Is there a gap in a qutrit chain with the moves 01 ↔ 12, 02 ↔ 22 and 10 ↔ 20?

Each site of an infinite chain has the states |0⟩, |1⟩, |2⟩, and H = Σhᵢ, where hᵢ acts on 2 consecutive sites as P₁ + P₂ + P₃ + P₄, with orthogonal projectors on
P₁: 3|01⟩ + |12⟩
P₂: |02⟩ − 2|22⟩
P₃: |10⟩ − |20⟩
P₄: |11⟩
Bound Δ, the infimum of the positive spectrum over all finite defects and domain walls between zero-energy states.

All bounds are rounded outwards (lower ones down, upper ones up). The percentage width comes from the printed bounds, as does the percentage after “at least”, which is rounded down.

Up to period 3, the repeating pattern on which no term acts is 0.

Upper bounds. H maps a finite defect in such patterns only to other shapes and positions of it, and any positive level among these is at least Δ. A search of hundreds of defects for low levels gave this example:
- …000 22221 000… reaches more than 1000 shapes. Keeping 3, 10, 40, 200, 1000 of them, always adding the narrowest neighbour (widths up to 5, 5, 5, 6, 7), and minimizing ⟨H²⟩/⟨H⟩, which ignores zero modes, gives Δ ≤ 1.64, 0.222, 0.1672, 0.16102, 0.16045.

On 3 sites, h₁+h₂ splits the strings on which it acts into connected classes:
001 002 012 022 102 122 202 222: [[9,0,3,0,0,0,0,0], [0,2,0,−4,0,0,0,0], [3,0,10,0,0,3,0,0], [0,−4,0,10,0,0,0,−4], [0,0,0,0,7,−4,−5,0], [0,0,3,0,−4,9,0,0], [0,0,0,0,−5,0,7,−4], [0,0,0,−4,0,0,−4,16]]/10, eigenvalues 0, 0.0546, 0.523, 0.779, 1, …
010 020 110 120 210 220: [[14,−5,0,3,0,0], [−5,7,0,0,0,−4], [0,0,15,−5,0,0], [3,0,−5,6,0,0], [0,0,0,0,5,−5], [0,−4,0,0,−5,13]]/10, characteristic polynomial (2x² − 4x + 1)(50x⁴ − 200x³ + 250x² − 100x + 9), eigenvalues 0.126, (2 − √2)/2, 0.515, 1.49, …
011 121: [[19,3], [3,1]]/10, characteristic polynomial 10x² − 20x + 1, eigenvalues (10 − 3√10)/10, (10 + 3√10)/10
021 221 (and 1 more with this spectrum): [[1,−2], [−2,4]]/5, eigenvalues 0, 1
101 112 201 212: [[14,3,−5,0], [3,11,0,0], [−5,0,14,3], [0,0,3,1]]/10, characteristic polynomial 200x⁴ − 800x³ + 1000x² − 400x + 9, eigenvalues 0.0239, 0.783, 1.22, 1.98
111: 2
211: 1

Lower bounds. Let εₘ be the least nonzero level of m consecutive terms with open ends. Terms more than 1 apart commute, so their products are ≥ 0, and ‖h‖ ≤ 1. Squaring the block and adding its translates, as Knabe did, then gives Δ ≥ (mεₘ − 1)/(m − 1), which no length below makes positive. More flexibly, a semidefinite program makes Σᵢⱼhᵢhⱼ/(m − |i − j|) − γΣhᵢ/m + Y⊗1 − 1⊗Y ≥ 0 on the block, where Y acts on the excited states of m − 1 terms, within each class of strings that they connect. Over all translates Y cancels and only distant products are missing, so H² ≥ γH and Δ ≥ γ.
m | largest matrix | εₘ ≥ | in the class of | unknowns in Y | γ | seconds
2 | 8 | 0.0239 | 101 | 4 | fails (≈ −0.87) | 0.03
3 | 24 | 0.000180 | 0011 | 66 | fails (≈ −0.012) | 0.06
4 | 72 | 0.0139 | 00011 | 625 | 0.1563 | 0.4
5 | 216 | 0.0153 | 000011 | 5404 | 0.16001 | 37

What mattered at m = 4. Each version of that inequality is limited by a worst block state (uncertified), whose products at distance 0, 1, … add up to about the best γ, in units of its energy. With Y = 0 it has 9, 50, 41, ≈0% of its energy on successive terms, whereas Y forces equal shares.
version | % of its energy in the leading parts of h | products by distance | γ
Y = 0 | P₂: 78, P₃: 15, P₁: 7, the rest: <1 | 1.000, −1.315, 0.001, ≈0 | none
no products beyond distance 1 | P₁: 47, P₄: 37, P₃: 15, P₂: 1 | 1.000, −1.167 | none
full | P₃: 45, P₁: 27, P₂: 27, P₄: 1 | 1.000, −0.888, 0.038, 0.006 | 0.1563

So 0.16001 ≤ Δ ≤ 0.16045, a width of 0.27% of the upper bound. The level ε₅ ≤ 0.0154, with <1, 12, 54, 34, ≈0% of its energy on successive terms, lies at least 90% below Δ: the ends put it inside the bulk gap.